Closing an energy window from both sides: 10 electrons in 8 orbitals of FeClO⁻

FeClO⁻, linear at the metal. It lies along z. Bond lengths in Å: Fe–O 1.63. We keep 10 electrons in 8 atom-centred combinations of ROHF/def2-SVP orbitals of the triplet, and freeze the other 42. They are 1 = s(Fe), 2 = sp(O→Fe), 3 = dδ(Fe), 4 = p(O), 5 = dxz(Fe), 6 = p′(O), 7 = dδ′(Fe), 8 = dyz(Fe).

H = Σ h_pq E_pq + ½ Σ (pq|rs)(E_pq E_rs − δ_qr E_ps), where E_pq = a_p†a_q + b_p†b_q, and a and b annihilate up and down electrons. Our bounds are for this finite model, defined by these rounded integrals, with h_pq = h_qp, (pq|rs) = (qp|rs) = (rs|pq) and all others zero. Repulsion integrals under 3 were replaced by their mean field. All energies are in millihartree.
h11 = −3069, h22 = −5261, h33 = −5047, h44 = −4368, h55 = −4974, h66 = −4407, h77 = −5047, h88 = −5089, h12 = −415, h17 = −254, h27 = −1, h48 = 51, h56 = −48
(11|11) = 296, (11|22) = 311, (11|33) = 418, (11|44) = 274, (11|55) = 418, (11|66) = 275, (11|77) = 418, (11|88) = 425, (22|22) = 902, (22|33) = 372, (22|44) = 678, (22|55) = 400, (22|66) = 688, (22|77) = 372, (22|88) = 394, (33|33) = 908, (33|44) = 309, (33|55) = 817, (33|66) = 310, (33|77) = 868, (33|88) = 845, (44|44) = 680, (44|55) = 323, (44|66) = 623, (44|77) = 310, (44|88) = 321, (55|55) = 863, (55|66) = 329, (55|77) = 810, (55|88) = 824, (66|66) = 699, (66|77) = 309, (66|88) = 319, (77|77) = 909, (77|88) = 853, (88|88) = 925
(12|12) = 12, (13|13) = 11, (14|14) = 11, (15|15) = 12, (16|16) = 11, (17|17) = 16, (18|18) = 9, (24|24) = 75, (25|25) = 4, (26|26) = 77, (28|28) = 3, (35|35) = 34, (37|37) = 20, (38|38) = 36, (46|46) = 33, (48|48) = 5, (56|56) = 6, (57|57) = 35, (58|58) = 34, (78|78) = 33
(11|12) = 14, (11|17) = 17, (11|48) = 5, (11|56) = 6, (22|12) = 32, (22|17) = 13, (22|27) = 8, (22|48) = −23, (33|12) = 16, (33|17) = 53, (33|27) = −9, (33|48) = 29, (33|56) = 31, (44|12) = 21, (44|17) = 6, (44|27) = 3, (44|48) = −18, (44|56) = 4, (55|12) = 20, (55|17) = 47, (55|27) = −4, (55|48) = 26, (55|56) = 32, (66|12) = 21, (66|17) = 8, (66|27) = 5, (66|48) = −16, (66|56) = 4, (77|12) = 16, (77|17) = 58, (77|27) = −11, (77|48) = 29, (77|56) = 31, (88|12) = 18, (88|17) = 61, (88|27) = −11, (88|48) = 33, (88|56) = 32
(12|48) = −4, (12|56) = −5, (13|58) = −5, (14|24) = 12, (14|28) = −4, (14|47) = −3, (15|16) = −5, (15|25) = 4, (15|26) = −9, (15|38) = 7, (15|57) = 9, (16|25) = −5, (16|26) = 12, (17|48) = 4, (18|24) = −6, (18|35) = 5, (18|78) = −3, (23|58) = 3, (24|28) = −10, (24|35) = −4, (24|36) = 3, (24|47) = −3, (24|78) = 4, (25|26) = −8, (26|34) = 3, (26|38) = −4, (26|57) = −4, (35|78) = −14, (37|58) = −4, (38|57) = 16, (48|56) = 4

We want a narrow window on the energy E of the lowest triplet. Is the lower bound or the trial state more at fault? The variational 2-RDM (two-electron reduced density matrix) lower bound, or bootstrap, is a semidefinite program. Its unknowns are the one- and two-body moments (expectation values), and it minimizes ⟨H⟩ under conditions that the true state meets. The moments that it finds, the minimizer, need not be those of any state. They can be taken real, and averaged over spin rotations and the changes of orbitals' signs that leave H unchanged. For an open shell, averaging over rotations makes the program smaller but the bound weaker. We start with the sum rules ⟨N⟩ = 10, ⟨E_pq N⟩ = 10⟨E_pq⟩ and ⟨S²⟩ = 2, and with ⟨O†O⟩ ≥ 0 for every O that removes two electrons (the P condition), adds two (Q) or moves one (G). At each step we try further conditions, going on to larger ones, up to a limit, if none gains much. We shortlist them by their results, and from that list keep the cheapest that gains at least two thirds as much as the best. We then try some larger trial states, and take the smallest that would gain more than that condition did. As if full CI were out of reach, we allow at most 1285 coefficients.

For orbital 1, say, n1 = E11, m1 = 2 − n1, q1 = n1 − 1, S1 is its spin, and z1, s1 and d1 project on zero, single and double occupation. A configuration lists the number of electrons in each orbital. The upper bound comes from a cheap configuration-interaction (CI) trial state, here CI with a fixed number of electrons in each group of orbitals (2 in {1,2}, 3 in {3,7}, 3 in {4,8}, 2 in {5,6}), at −25768.916. Its main configurations, with their weights rounded down, are 02220211 31.9%, 02221111 30.1%, 11220211 19.0%, 11221111 8.0%, 02210212 5.2%, 11210212 1.6%. We pair the orbitals whose charges are most anticorrelated in the minimizer, and later add configurations in order of their gains in perturbation theory. Numbers are computed in floating point unless they are called proved. Proved bounds are rounded outwards. Unproved energies and gains can be off by 1 in their last digit, as we round them so that they add up. Working uses the printed numbers, an expectation value given without working uses the unrounded moments, and a 0 may be a small number rounded.

Step 1. P, Q and G give −25808.431, which leaves a gap of 39.515. We show a few of the moments, rounded, in units of 10⁻⁴. We mostly pick ones that differ a lot from the trial state's, or that a test below depends on.
moment | meaning | trial state | minimizer
q3 | excess electrons in dδ(Fe) | 10000 | 4199
q7 | excess electrons in dδ′(Fe) | 0 | 2825
s3 | dδ(Fe) singly occupied | 0 | 5333
n1m4 | electrons in s(Fe) times holes in p(O) | 201 | 881
n1m6 | electrons in s(Fe) times holes in p′(O) | 911 | 1735
E84 | an electron from p(O) to dyz(Fe) | −2606 | −3440
E53E87 | electrons from dδ(Fe) to dxz(Fe) and from dδ′(Fe) to dyz(Fe) | 0 | 1333
Against the trial state, the minimizer changes the terms of H that move no electrons by −45.91. Among the others, it saves most on moving an electron from p(O) to dyz(Fe) (−14.07), then two electrons from dδ(Fe) and dδ′(Fe) to dxz(Fe) and dyz(Fe) (−7.98), then an electron from dδ′(Fe) to s(Fe) (−7.01).

Erdahl's T1 condition is ⟨O†O + OO†⟩ ≥ 0 for any sum O of products of three annihilators. The three-body terms cancel. T2 is like T1, but for products of a creator followed by two annihilators. The negative eigenvalues of the whole T1 matrix, over spin orbitals, add up to −11174 in those units, with most weight on products of the orbitals 167 (9%), 156 (5%), 147 (5%) and 556 (4%). Those of T2 add up to −43402, led by 6†56 (2%), 3†16 (2%), 6†36 (2%) and 8†16 (2%).

To find the numbered tests, we scan thousands of simple inequalities at the minimizer, and pick a few that it breaks, favouring short ones with a large estimated gain.

(1) X = q3 + q7, the electrons in dδ(Fe) and dδ′(Fe) less 2, takes integer values, so X² ≥ X.
⟨X⟩ = ⟨q3 + q7⟩ = 4199 + 2825 = 7024
⟨X²⟩ = ⟨2 − s3 − s7 + 2 q3q7⟩ = 20000 − 5333 − 6941 + 2(−1183) = 5360
⟨½X(X − 1)⟩ = ½(5360) − ½(7024) = −832, which is impossible. The trial state gives 0.

(2) An odd number of electrons in s(Fe), sp(O→Fe) and p(O) leaves a net spin. With Y = n1 − m2 − m4 − 2 m6 + 1 and T = S1 + S2 − S4, Y + 2Tz is odd, so its square is at least 1, and averaging over rotations gives 3Y² + 4T² ≥ 3.
⟨Y²⟩ = ⟨1 + 3 n1 − m2 − m4 + 2 d1 + 2 z2 + 2 z4 + 8 z6 − 2 n1m2 − 2 n1m4 − 4 n1m6 + 2 m2m4 + 4 m2m6 + 4 m4m6⟩ = 10000 + 3(3839) − 3127 − 1959 + 2(387) + 2(143) + 2(15) + 8(27) − 2(3430) − 2(881) − 4(1735) + 2(463) + 4(846) + 4(56) = 6709
⟨T²⟩ = ⟨¾ s1 + ¾ s2 + ¾ s4 + 2 S1·S2 − 2 S1·S4 − 2 S2·S4⟩ = ¾(3066) + ¾(2840) + ¾(1929) + 2(−2116) − 2(18) − 2(29) ≈ 1550
⟨3Y² + 4T² − 3⟩ = 3(6709) + 4(1550) − 30000 = −3673, which is impossible. The trial state gives 3688. Mixing in 3673/7361 ≈ 50% of the trial state would repair it, so alone it can close at most that much of the gap.

Braces limit O to some orbitals. Three sets in braces give the orbitals for each of O's three factors. Doublet or quartet limits O to that spin. We can ask that a few orbitals have a positive reduced density matrix, with only the electron numbers and spins that the other orbitals can complete. Its higher moments are new unknowns, shared with any other condition on those orbitals.
A condition's cost is its number of Lagrange multipliers: one for an equation or inequality, and r(r + 1)/2 for each spin block with r rows, which makes 6304 for P, Q and G. Its least eigenvalue is that of its matrix at the current minimizer, in the moments' units, with a row for each distinct product of operators. Its gain is the rise in the bound when we add it and solve again. A density matrix has a row for each allowed state. Higher moments are chosen to make the least eigenvalue as large as possible, even where kept conditions share them.
To search for good orbitals for a type of condition, we estimate the gains of many choices, solve with up to three of the most promising, and list the best. Other candidates may just take the orbitals of a numbered test. In all we solve with 11 conditions, and list 7.
condition | cost | least eigenvalue | gain
(2) alone | 1 | – | 0.951
density matrix of {3,7} | 15 | −104 | 1.803
(1) for every choice of orbitals | 28 | – | 2.080
T1 on {1,2}{5,6}{5,6,7} | 157 | −257 | 1.972
T1 on {1,2,5,6} | 220 | −248 | 1.770
T2 on {4,5,6}†{3,7}{5,6} | 378 | −183 | 0.468
quartet T1 on {1,2,3,5,6,7,8} | 630 | −277 | 0.821
We keep the density matrix of {3,7}, and the gap falls to 37.712.

We can also lower the upper bound. The trial state has 100 coefficients, one for each spin-adapted configuration, and we try some with more.
trial state | coefficients | fall in energy
CI with at most two singly occupied orbitals | 420 | −315.350
multireference CISD (up to two electrons moved from 02220211, 02221111 or 11220211) | 770 | 3.768
CISDT (up to three electrons moved from 02220211) | 894 | 4.030
CI with at most four singly occupied orbitals | 1260 | −53.710
We move to multireference CISD (up to two electrons moved from 02220211, 02221111 or 11220211), at −25772.684, and the gap falls to 33.944.

Step 2.
moment | meaning | trial state | minimizer
q3 | excess electrons in dδ(Fe) | 9855 | 4641
q5 | excess electrons in dxz(Fe) | −5841 | −2788
s3 | dδ(Fe) singly occupied | 35 | 4845
S3·S6 | spin correlation of dδ(Fe) and p′(O) | 0 | −930
E84 | an electron from p(O) to dyz(Fe) | −2603 | −3442

The negative eigenvalues of T1 add up to −9457, led by 167 (9%), 156 (6%), 556 (4%) and 147 (4%). Those of T2 add up to −37887, led by 7†16 (3%), 6†56 (2%), 3†16 (2%) and 6†67 (2%).

(3) X = q3 + q5 + q7 + q8, the electrons in dδ(Fe), dxz(Fe), dδ′(Fe) and dyz(Fe) less 4, takes integer values, so X² ≥ X.
⟨X⟩ = ⟨q3 + q5 + q7 + q8⟩ = 4641 + (−2788) + 3022 + 219 = 5094
⟨X²⟩ = ⟨4 − s3 − s5 − s7 − s8 + 2 q3q5 + 2 q3q7 + 2 q3q8 + 2 q5q7 + 2 q5q8 + 2 q7q8⟩ = 40000 − 4845 − 6246 − 6717 − 8726 + 2(−2700) + 2(−387) + 2(235) + 2(−864) + 2(−497) + 2(−233) = 4574
⟨½X(X − 1)⟩ = ½(4574) − ½(5094) = −260, which is impossible. The trial state gives 217. So alone it can close at most 260/477 ≈ 55% of the gap.

(4) While p′(O) holds one electron, the other orbitals have spin ½ or 3/2, to make 1 in all. Then S6·S = ½(S² + S6² − (S − S6)²) is 1 or −½. So S6·S ≥ −½ s6.
⟨S6·S⟩ = ⟨¾ s6 + S1·S6 + S2·S6 + S3·S6 + S4·S6 + S5·S6 + S6·S7 + S6·S8⟩ = ¾(3827) + 20 + 76 + (−930) + (−8) + (−2446) + (−1316) + (−995) ≈ −2729
⟨½ s6 + S6·S⟩ = ½(3827) + (−2729) = −815.5, which is impossible. The trial state gives 936. So alone it can close at most 815.5/1751.5 ≈ 47% of the gap.

We solve with 12 conditions, and list 8.
condition | cost | least eigenvalue | gain
(3) alone | 1 | – | 2.260
(4) alone | 1 | – | 0.596
(4) for every choice of orbitals | 8 | – | 0.596
(1) for every choice of orbitals | 28 | – | 0.277
T1 on {1,2,5,6} | 220 | −213 | 1.193
quartet T1 on {1,2,3,5,6,7,8} | 630 | −231 | 0.510
doublet T1 on {5,6,8}{3,5,7,8}{3,6,7,8} | 741 | −277 | 0.980
T2 on {5,6,8}†{3,7}{5,6,8} | 837 | −244 | 0.522
We keep (3) alone, and the gap falls to 31.684.

trial state | coefficients | fall in energy
the same CI with 20022211, 02012212 and 20211112 added | 775 | 0.755
the same CI with 20022211, 02012212, 20211112, 20222011, 20121202, 11122102, 11212012 and 11012212 added | 786 | 1.453
CISDT (up to three electrons moved from 02220211) | 894 | 0.262
The condition gained more, so the trial state stays.

Step 3.
moment | meaning | trial state | minimizer
q3 | excess electrons in dδ(Fe) | 9855 | 4918
q8 | excess electrons in dyz(Fe) | 863 | 372
s3 | dδ(Fe) singly occupied | 35 | 4612
m2q7 | holes in sp(O→Fe) times excess electrons in dδ′(Fe) | −6 | 1020
E84 | an electron from p(O) to dyz(Fe) | −2603 | −3528
Against the trial state, the minimizer changes the terms of H that move no electrons by −24.11. Among the others, it saves most on moving an electron from p(O) to dyz(Fe) (−18.05), then an electron from dδ′(Fe) to s(Fe) (−7.00), then two electrons from dδ(Fe) and dδ′(Fe) to dxz(Fe) and dyz(Fe) (−6.51).

The negative eigenvalues of T1 add up to −9006, led by 167 (10%), 156 (5%), 147 (5%) and 556 (4%). Those of T2 add up to −32822, led by 3†16 (3%), 6†67 (2%), 7†16 (2%) and 6†56 (2%).

(5) An odd number of electrons in s(Fe), sp(O→Fe) and dδ′(Fe) leaves a net spin. With Y = n1 − m2 + q7 and T = S1 + S2 + S7, Y + 2Tz is odd, so 3Y² + 4T² ≥ 3.
⟨Y²⟩ = ⟨1 + n1 + m2 + 2 d1 + 2 z2 − s7 − 2 n1m2 + 2 n1q7 − 2 m2q7⟩ = 10000 + 3746 + 3110 + 2(388) + 2(142) − 6789 − 2(3413) + 2(593) − 2(1020) = 3447
⟨T²⟩ = ⟨¾ s1 + ¾ s2 + ¾ s7 + 2 S1·S2 + 2 S1·S7 + 2 S2·S7⟩ = ¾(2970) + ¾(2826) + ¾(6789) + 2(−2105) + 2(−250) + 2(−109) ≈ 4511
⟨3Y² + 4T² − 3⟩ = 3(3447) + 4(4511) − 30000 = −1615, which is impossible. The trial state gives 111.

(6) X = m4 − q8, or 3 less the electrons in p(O) and dyz(Fe), takes integer values, so X² ≥ X.
⟨X⟩ = ⟨m4 − q8⟩ = 1837 − 372 = 1465
⟨X²⟩ = ⟨1 + m4 + 2 z4 − s8 − 2 m4q8⟩ = 10000 + 1837 + 2(20) − 8682 − 2(994) = 1207
⟨½X(X − 1)⟩ = ½(1207) − ½(1465) = −129, which is impossible. The trial state gives 33. So alone it can close at most 129/162 ≈ 80% of the gap.

We solve with 12 conditions, and list 9.
condition | cost | least eigenvalue | gain
(6) alone | 1 | – | 0.183
density matrix of {4,8} | 15 | −18 | 0.183
(5) for every choice of orbitals | 56 | – | 0.193
density matrix of {1,2,7} | 104 | −8.4 | 0.544
T1 on {1,2,5,6} | 220 | −181 | 0.855
density matrices of {1,2,6}, {1,2,7}, {3,5,6} and {5,6,7} | 416 | −15 | 3.017
T1 on {2,5,6}{1,5,6,7}{1,5,6,7} | 650 | −223 | 1.583
doublet T1 on {3,6,7}{3,5,7,8}{5,6,7,8} | 741 | −218 | 0.930
T1 on {1,2,5,6,7} | 875 | −223 | 1.590
We keep the density matrices of {1,2,6}, {1,2,7}, {3,5,6} and {5,6,7}, and the gap falls to 28.667.

trial state | coefficients | fall in energy
the same CI with 20022211, 02012212 and 20211112 added | 775 | 0.755
the same CI with 20022211, 02012212, 20211112, 20222011, 20121202, 11122102, 11212012 and 11012212 added | 786 | 1.453
CISDT (up to three electrons moved from 02220211) | 894 | 0.262
The condition gained more, so the trial state stays.

Step 4.
moment | meaning | trial state | minimizer
q3 | excess electrons in dδ(Fe) | 9855 | 4845
q7 | excess electrons in dδ′(Fe) | −27 | 3386
s3 | dδ(Fe) singly occupied | 35 | 4699
E84 | an electron from p(O) to dyz(Fe) | −2603 | −3536
E53E87 | electrons from dδ(Fe) to dxz(Fe) and from dδ′(Fe) to dyz(Fe) | 0 | 1363

The negative eigenvalues of T1 add up to −5941, led by 358 (6%), 167 (6%), 588 (4%) and 378 (4%). Those of T2 add up to −23649, led by 5†16 (3%), 8†16 (3%), 3†16 (2%) and 3†14 (2%).

(7) X = q3 + q5 + q7, the electrons in dδ(Fe), dxz(Fe) and dδ′(Fe) less 3, takes integer values, so X² ≥ X.
⟨X⟩ = ⟨q3 + q5 + q7⟩ = 4845 + (−3325) + 3386 = 4906
⟨X²⟩ = ⟨3 − s3 − s5 − s7 + 2 q3q5 + 2 q3q7 + 2 q5q7⟩ = 30000 − 4699 − 5527 − 6295 + 2(−3023) + 2(−387) + 2(−985) = 4689
⟨½X(X − 1)⟩ = ½(4689) − ½(4906) = −108.5, which is impossible. The trial state gives 117. So alone it can close at most 108.5/225.5 ≈ 48% of the gap.

We solve with 18 conditions, and list 9. From a long list like this one we also drop some at random, but never the best of all.
condition | cost | least eigenvalue | gain
(7) alone | 1 | – | 0.121
(7) for every choice of orbitals | 56 | – | 0.121
density matrices of {1,2,3}, {1,2,4} and {3,4,8} | 312 | −20 | 0.756
T1 on {1,2,5,6,7} | 875 | −136 | 0.730
doublet T1 on {4,7,8}{5,6,7}{3,4,5,7,8} | 1275 | −365 | 1.186
T2 on {3,5,6}†{4,8}{1,2,4,7,8} | 1407 | −96 | 0.415
T1 on {3,4,5,6,7,8} | 2695 | −375 | 1.678
quartet T2 on {3,4,5,6,8}†{1,4,5,6,8}{2,4,5,6,8} | 2850 | −88 | 0.411
T1 on {3,5,6,8}{3,5,6,8}{1,2,4,7,8} | 3304 | −254 | 1.676
We keep doublet T1 on {4,7,8}{5,6,7}{3,4,5,7,8}, and the gap falls to 27.481.

trial state | coefficients | fall in energy
the same CI with 20022211, 02012212 and 20211112 added | 775 | 0.755
the same CI with 20022211, 02012212, 20211112, 20222011, 20121202, 11122102, 11212012 and 11012212 added | 786 | 1.453
CISDT (up to three electrons moved from 02220211) | 894 | 0.262
We move to the same CI with 20022211, 02012212, 20211112, 20222011, 20121202, 11122102, 11212012 and 11012212 added, at −25774.137, and the gap falls to 26.028.

Step 5.
moment | meaning | trial state | minimizer
q3 | excess electrons in dδ(Fe) | 9731 | 4987
s3 | dδ(Fe) singly occupied | 51 | 4515
m2q3 | holes in sp(O→Fe) times excess electrons in dδ(Fe) | 3169 | 1556
S2·S3 | spin correlation of sp(O→Fe) and dδ(Fe) | −1 | −153
E84 | an electron from p(O) to dyz(Fe) | −2658 | −3625
Against the trial state, the minimizer changes the terms of H that move no electrons by −22.33. Among the others, it saves most on moving an electron from p(O) to dyz(Fe) (−18.62), then an electron from dδ′(Fe) to s(Fe) (−6.25).

The negative eigenvalues of T1 add up to −4435, led by 156 (6%), 167 (6%), 488 (5%) and 178 (4%). Those of T2 add up to −20329, led by 5†16 (3%), 8†16 (3%), 3†14 (3%) and 3†16 (3%).

(8) An odd number of electrons in s(Fe), sp(O→Fe) and dδ(Fe) leaves a net spin. With Y = n1 − m2 − q3 and T = S1 + S2 + S3, Y + 2Tz is odd, so 3Y² + 4T² ≥ 3.
⟨Y²⟩ = ⟨1 + n1 + m2 + 2 d1 + 2 z2 − s3 − 2 n1m2 − 2 n1q3 + 2 m2q3⟩ = 10000 + 3664 + 3098 + 2(334) + 2(142) − 4515 − 2(3391) − 2(1936) + 2(1556) = 5657
⟨T²⟩ = ⟨¾ s1 + ¾ s2 + ¾ s3 + 2 S1·S2 + 2 S1·S3 + 2 S2·S3⟩ = ¾(2996) + ¾(2814) + ¾(4515) + 2(−2098) + 2(−52) + 2(−153) ≈ 3138
⟨3Y² + 4T² − 3⟩ = 3(5657) + 4(3138) − 30000 = −477, which is impossible. The trial state gives 96. So alone it can close at most 477/573 ≈ 83% of the gap.

We solve with 10 conditions, and list 7.
condition | cost | least eigenvalue | gain
(8) alone | 1 | – | 0.020
density matrix of {1,2,3} | 104 | −3.6 | 0.142
doublet T1 on {1,2,7}{5,6,7}{5,6,7} | 300 | −143 | 0.620
quartet T1 on {1,2,4,5,6,7,8} | 630 | −39 | 0.101
T1 on {1,2,5,6,7} | 875 | −147 | 0.667
density matrices of {1,2,3,7} and {1,2,5,6} | 1758 | −2.7 | 2.231
T1 on {3,4,5,6,7,8} | 2695 | −113 | 0.492
We keep the density matrices of {1,2,3,7} and {1,2,5,6}, and the gap falls to 23.797.

trial state | coefficients | fall in energy
the same CI with 20012212, 21122110 and 21211102 added | 793 | 0.090
the same CI with 20012212, 21122110, 21211102, 12022201, 20122102, 22210012, 21222001 and 20212210 added | 798 | 0.146
The condition gained more, so the trial state stays.

Step 6.
moment | meaning | trial state | minimizer
q3 | excess electrons in dδ(Fe) | 9731 | 5094
s3 | dδ(Fe) singly occupied | 51 | 4461
n1m4 | electrons in s(Fe) times holes in p(O) | 223 | 1001
S4·S8 | spin correlation of p(O) and dyz(Fe) | −1 | −800
E84 | an electron from p(O) to dyz(Fe) | −2658 | −3627

The negative eigenvalues of T1 add up to −3769, led by 148 (8%), 147 (6%), 178 (5%) and 488 (5%). Those of T2 add up to −17932, led by 3†14 (3%), 7†14 (2%), 5†14 (2%) and 5†16 (2%).

(9) An odd number of electrons in s(Fe), sp(O→Fe), p(O) and dyz(Fe) leaves a net spin. With Y = n1 − m2 − m4 + q8 and T = S1 + S2 + S4 + S8, Y + 2Tz is odd, so 3Y² + 4T² ≥ 3.
⟨Y²⟩ = ⟨1 + n1 + m2 + m4 + 2 d1 + 2 z2 + 2 z4 − s8 − 2 n1m2 − 2 n1m4 + 2 n1q8 + 2 m2m4 − 2 m2q8 − 2 m4q8⟩ = 10000 + 3648 + 3111 + 2090 + 2(308) + 2(153) + 2(20) − 8462 − 2(3436) − 2(1001) + 2(−114) + 2(488) − 2(0) − 2(1015) = 1193
⟨T²⟩ = ⟨¾ s1 + ¾ s2 + ¾ s4 + ¾ s8 + 2 S1·S2 + 2 S1·S4 + 2 S1·S8 + 2 S2·S4 + 2 S2·S8 + 2 S4·S8⟩ = ¾(3031) + ¾(2806) + ¾(2050) + ¾(8462) + 2(−2083) + 2(4) + 2(−35) + 2(31) + 2(−117) + 2(−800) ≈ 6262
⟨3Y² + 4T² − 3⟩ = 3(1193) + 4(6262) − 30000 = −1373, which is impossible. The trial state gives 262. So alone it can close at most 1373/1635 ≈ 84% of the gap.

We solve with 14 conditions, and list 9.
condition | cost | least eigenvalue | gain
(9) alone | 1 | – | 0.065
T1 on {1,2,4,7,8} | 875 | −111 | 0.503
T1 on {1,2,5,6,7} | 875 | −37 | 0.035
density matrix of {1,2,4,8} | 879 | −1.8 | 0.899
T2 on {4,5,6,8}†{3,7}{4,6,8} | 1476 | −62 | 0.211
T1 on {3,4,8}{4,5,7,8}{1,2,3,5,6,7,8} | 5554 | −160 | 1.017
T1 on {1,2,3,4,5,7,8} | 6958 | −143 | 1.062
quartet T2 on {1,3,4,5,6,7,8} | 10878 | −123 | 1.352
T2 on {3,4,5,6,8}†{3,5,7,8}{3,4,6,7,8} | 14575 | −120 | 1.088
We keep T1 on {3,4,8}{4,5,7,8}{1,2,3,5,6,7,8}, and the gap falls to 22.780.

trial state | coefficients | fall in energy
the same CI with 20012212, 21122110 and 21211102 added | 793 | 0.090
the same CI with 20012212, 21122110, 21211102, 12022201, 20122102, 22210012, 21222001 and 20212210 added | 798 | 0.146
The condition gained more, so the trial state stays.

We stop here, at our limit of six steps.

T2′ extends T2 by letting each of its two squares add its own single annihilators, on any of the same orbitals, to O.
These six additions cost 9019. Leaving out each addition in turn would lose 0.000, 1.022, 2.108, 0.200, 2.586 and 1.017. So the density matrix of {3,7} could now be dropped. For comparison, with the last trial state, P, Q and G would leave 26.451 with all of T1 at a cost of 15792, or 6.309 with all of T2′ at a cost of 164856.

For the member of the multiplet with Sz = S, which S₊ annihilates, instead of the average over rotations, P, Q and G alone would cost 18200 and leave an energy gap of 15.081.

For the conditions that we kept, the Lagrange multipliers write H as a constant plus terms with nonnegative expectation values (a sum-of-squares certificate, too long to print). Rounding them and the trial state, checking in exact arithmetic and rounding the result outwards proves −25796.918 ≤ E ≤ −25774.136.
Evaluating the certificate in the trial state shows where the remaining gap is, rounded so as to add up: 0.237 in P, 2.092 in Q, 11.313 in G, 2.697 in (3), 1.598 in the density matrices of {1,2,6}, {1,2,7}, {3,5,6} and {5,6,7}, 0.714 in doublet T1 on {4,7,8}{5,6,7}{3,4,5,7,8}, 1.918 in the density matrices of {1,2,3,7} and {1,2,5,6} and 2.211 in T1 on {3,4,8}{4,5,7,8}{1,2,3,5,6,7,8}. The other condition has under 0.001. Full CI, which is affordable here, gives −25774.351, so 0.214 of the gap is the trial state's own error.